Building Bazley's bound for ¹Σg⁺, ³Σu⁺ and ¹Σu⁺ in LiH₂³⁺ (line, R = 1.25 bohr)

Two electrons move in the continuum around fixed nuclei: H(1), Li and H(2) lie on a line in that order, with spacing R, where R = 1.25. In atomic units Ĥ = h₁ + h₂ + 1/r₁₂, with h = −∇²/2 − 1/r_H(1) − 3/r_Li − 1/r_H(2). Energies omit the nuclear repulsion, 2·3/1.25 + 1/2.5 = 5.2. The point group is D∞h, of whose rotations about the z axis only multiples of 45° are used to sort the states. In each of the sectors ¹Σg⁺ (totally symmetric), ³Σu⁺ (transforming like z) and ¹Σu⁺, the levels are E₀ ≤ E₁ ≤ …, with each multiplet counted once. Which configurations carry the lower bound on E₀?

Bounds are rounded outwards (lower ones down, upper ones up). Gaps and percentages come from the printed numbers.

The states of h below −0.63 are counted by the eigenvalues above 1 of its Birman–Schwinger kernel. Expanding that in 1950 Sturmians, with a bound on the rest, shows that eigenvalue number 31 is at most 0.929, so there are only 30: 6×σg + 4×σu + 4×πu + 2×πg + 2×δg + δu + φu. Gaussian orbitals |i⟩ approximate those, and 3×σg + 2×πu + πg + 2×σu + δg more, marked °, allow for correlation. Bounds on their residuals prove h ≥ Σ eᵢ|i⟩⟨i| − 0.63(1 − P), where P projects on all 43. These are the main ones used below, with their radius about the centre of charge, their mean inverse distance from each kind of centre (which shows where they sit) and their e:

orbital | √⟨r²⟩ | ⟨1/r_H(1)⟩ | ⟨1/r_Li⟩ | e
1σg | 0.577 | 0.81 | 3.00 | −6.105
1σu | 1.38 | 1.01 | 0.91 | −2.914
2σg | 1.67 | 0.85 | 1.00 | −2.462
1πu | 1.47 | 0.62 | 0.90 | −2.307
3σg | 2.1 | 0.64 | 0.59 | −1.562
2σu | 3.0 | 0.47 | 0.48 | −1.293
4σg | 3.4 | 0.39 | 0.48 | −1.154
3σu | 3.4 | 0.39 | 0.36 | −0.844
4σu | 5.2 | 0.27 | 0.28 | −0.735
6σg | 5.8 | 0.23 | 0.28 | −0.677
7σg° | 2.5 | 1.07 | 0.73 | −0.225
5σu° | 2.5 | 0.71 | 1.36 | −0.072
8σg° | 2.9 | 0.72 | 1.33 | −0.021
6πu° | 1.5 | 0.76 | 1.62 | 0.380
9σg° | 1.1 | 1.07 | 3.08 | 2.834

Without repulsion a configuration has its bare energy, the sum of its e. A state with an electron outside P is only known to lie above −6.105 − 0.63 = −6.735, a ceiling on every bound from these orbitals. Bazley's projection restores part of the repulsion: by Cauchy–Schwarz, 1/r₁₂ is at least the operator that is (Q r₁₂ Q)⁻¹ on a set Q of configurations and 0 elsewhere, so that replacement lowers every level. A bound is set either by an eigenvalue of the matrix inside Q or by something left outside. Q starts from the lowest configuration. Each later step adds the lowest one outside if that holds the bound down, and otherwise the one that gains most at that step. The first few give a certificate: with their bare energies D on a diagonal and a rounded matrix M ≥ Q r₁₂ Q, completing squares in D + M⁻¹ − x leaves as many negative ones as there are eigenvalues below x. That is done with the exact M⁻¹ and shown rounded, without terms under 0.0005, and rounding M and x can leave it a little below the table's row for the same configurations. The conclusions use each table's last row, and not these short certificates.

¹Σg⁺ has 9·10/2 (σg⊗σg) + 6·7/2 (σu⊗σu) + 6·7/2 (πu⊗πu) + 3·4/2 (πg⊗πg) + 3·4/2 (δg⊗δg) + 1·2/2 (δu⊗δu) + 1·2/2 (φu⊗φu) = 101 configurations. From above, 128 correlated Gaussians give −10.4889, which leaves 1.7211 to recover from bare (1σg)².

added to Q | its bare energy | bound set by | E₀ ≥ | recovered
(1σg)² | −6.105 − 6.105 = −12.210 | Q's matrix | −10.839 | 79.7%
1σg 2σg | −6.105 − 2.462 = −8.567 | Q's matrix | −10.784 | 82.9%
1σg 9σg° | −6.105 + 2.834 = −3.271 | Q's matrix | −10.769 | 83.7%
1σg 8σg° | −6.105 − 0.021 = −6.126 | Q's matrix | −10.748 | 84.9%
1σg 4σg | −6.105 − 1.154 = −7.259 | Q's matrix | −10.725 | 86.3%
1σg 6σg | −6.105 − 0.677 = −6.782 | Q's matrix | −10.701 | 87.7%
1πu 6πu° | −2.307 + 0.380 = −1.927 | Q's matrix | −10.695 | 88.0%
all 101 |  | Q's matrix | −10.611 | 92.9%

For the first three, with x = −10.773:

rows of M | rows of M⁻¹, to four decimals | diagonal of D + M⁻¹ − x
0.731  −0.241  −0.077 | 1.4584  0.2296  0.1402 | 0.0214
−0.241  1.617  −0.141 | 0.2296  0.6620  0.1076 | 2.8680
−0.077  −0.141  1.032 | 0.1402  0.1076  0.9942 | 8.4962

The quadratic form is about 8.496(v₃ + 0.017v₁ + 0.013v₂)² + 2.867(v₂ + 0.079v₁)² + 0.0010v₁². Outside Q nothing is below 1σg 3σg at −7.667, so E₀ ≥ −10.773, against the table's −10.769.

³Σu⁺ has 9·6 (σg⊗σu) + 6·3 (πu⊗πg) + 3·1 (δg⊗δu) = 75 configurations. From above, 256 correlated Gaussians give −8.2527, which leaves 0.7663 to recover from bare 1σg 1σu.

added to Q | its bare energy | bound set by | E₀ ≥ | recovered
1σg 1σu | −6.105 − 2.914 = −9.019 | Q's matrix | −8.334 | 89.4%
1σg 2σu | −6.105 − 1.293 = −7.398 | Q's matrix | −8.320 | 91.2%
1σu 2σg | −2.914 − 2.462 = −5.376 | Q's matrix | −8.308 | 92.8%
1σg 5σu° | −6.105 − 0.072 = −6.177 | Q's matrix | −8.300 | 93.8%
1σg 4σu | −6.105 − 0.735 = −6.840 | Q's matrix | −8.292 | 94.9%
2σg 5σu° | −2.462 − 0.072 = −2.534 | Q's matrix | −8.288 | 95.4%
2σg 2σu | −2.462 − 1.293 = −3.755 | Q's matrix | −8.285 | 95.8%
all 75 |  | Q's matrix | −8.263 | 98.7%

For the first three, with x = −8.309:

rows of M | rows of M⁻¹, to four decimals | diagonal of D + M⁻¹ − x
1.461  −0.339  −0.266 | 0.7180  0.0846  0.0763 | 0.0080
−0.339  2.832  0.051 | 0.0846  0.3632  0.0016 | 1.2742
−0.266  0.051  2.445 | 0.0763  0.0016  0.4173 | 3.3503

The quadratic form is about 3.350(v₃ + 0.023v₁)² + 1.274(v₂ + 0.066v₁)² + 0.0006v₁². Outside Q nothing is below 1σg 3σu at −6.949, so E₀ ≥ −8.309, against the table's −8.308.

¹Σu⁺ has 9·6 (σg⊗σu) + 6·3 (πu⊗πg) + 3·1 (δg⊗δu) = 75 configurations. From above, 256 correlated Gaussians give −8.1342, which leaves 0.8848 to recover from bare 1σg 1σu.

added to Q | its bare energy | bound set by | E₀ ≥ | recovered
1σg 1σu | −6.105 − 2.914 = −9.019 | Q's matrix | −8.258 | 86.0%
1σg 2σu | −6.105 − 1.293 = −7.398 | Q's matrix | −8.235 | 88.6%
1σg 5σu° | −6.105 − 0.072 = −6.177 | Q's matrix | −8.212 | 91.2%
1σg 4σu | −6.105 − 0.735 = −6.840 | Q's matrix | −8.192 | 93.5%
1σu 3σg | −2.914 − 1.562 = −4.476 | Q's matrix | −8.189 | 93.8%
1σu 7σg° | −2.914 − 0.225 = −3.139 | Q's matrix | −8.187 | 94.0%
1σu 2σg | −2.914 − 2.462 = −5.376 | Q's matrix | −8.185 | 94.3%
all 75 |  | Q's matrix | −8.160 | 97.1%

For the first three, with x = −8.213:

rows of M | rows of M⁻¹, to four decimals | diagonal of D + M⁻¹ − x
1.315  −0.396  −0.240 | 0.8301  0.1419  0.1476 | 0.0241
−0.396  2.808  −0.472 | 0.1419  0.3968  0.1228 | 1.2118
−0.240  −0.472  1.803 | 0.1476  0.1228  0.6064 | 2.6424

The quadratic form is about 2.642(v₃ + 0.056v₁ + 0.046v₂)² + 1.206(v₂ + 0.112v₁)² + 0.0008v₁². Outside Q nothing is below 1σg 3σu at −6.949, so E₀ ≥ −8.213, against the table's −8.212.

Taking out of the full Q every configuration with an orbital of one symmetry lowers the bounds by:

orbitals | ¹Σg⁺ | ³Σu⁺ | ¹Σu⁺
σg | 1.599 (to bare (1σg)²) | 0.756 (to bare 1σg 1σu) | 0.859 (to bare 1σg 1σu)
σu | 0.022 | 0.756 (to bare 1σg 1σu) | 0.859 (to bare 1σg 1σu)
πu | 0.040 | 0.007 | 0.014
πg | 0.001 | 0.007 | 0.014
δg | 0.001 | under 0.001 | under 0.001
δu | under 0.001 | under 0.001 | under 0.001
φu | under 0.001 | unused | unused

The full bounds took 44 s. In the vector that attains each (uncertified), the slack comes from the projected repulsion and from replacing h by e. Those two parts reach from the unrounded bound up to that vector's own true energy, and so need not add up to the gap to the Gaussians' upper bound. That gap is also given relative to the ionization energy (the ion's ground energy, from a separate trial function, less this level's upper bound: −6.104 + 10.488 = 4.384 for ¹Σg⁺, −6.104 + 8.252 = 2.148 for ³Σu⁺, −6.104 + 8.134 = 2.030 for ¹Σu⁺).

sector | leading weights | true − projected repulsion | ⟨h₁ + h₂⟩ − bare | gap
¹Σg⁺ | (1σg)² 0.980, 1σg 2σg 0.013, 1σg 8σg° 0.0014 | 1.6419 − 1.5115 = 0.1304 | 0.0070 | 0.1221 (2.8%)
³Σu⁺ | 1σg 1σu 0.985, 1σg 2σu 0.0097, 1σg 5σu° 0.0017 | 0.7335 − 0.7259 = 0.0076 | 0.0047 | 0.0103 (0.48%)
¹Σu⁺ | 1σg 1σu 0.969, 1σg 2σu 0.021, 1σg 5σu° 0.0052 | 0.8182 − 0.7971 = 0.0211 | 0.0100 | 0.0258 (1.3%)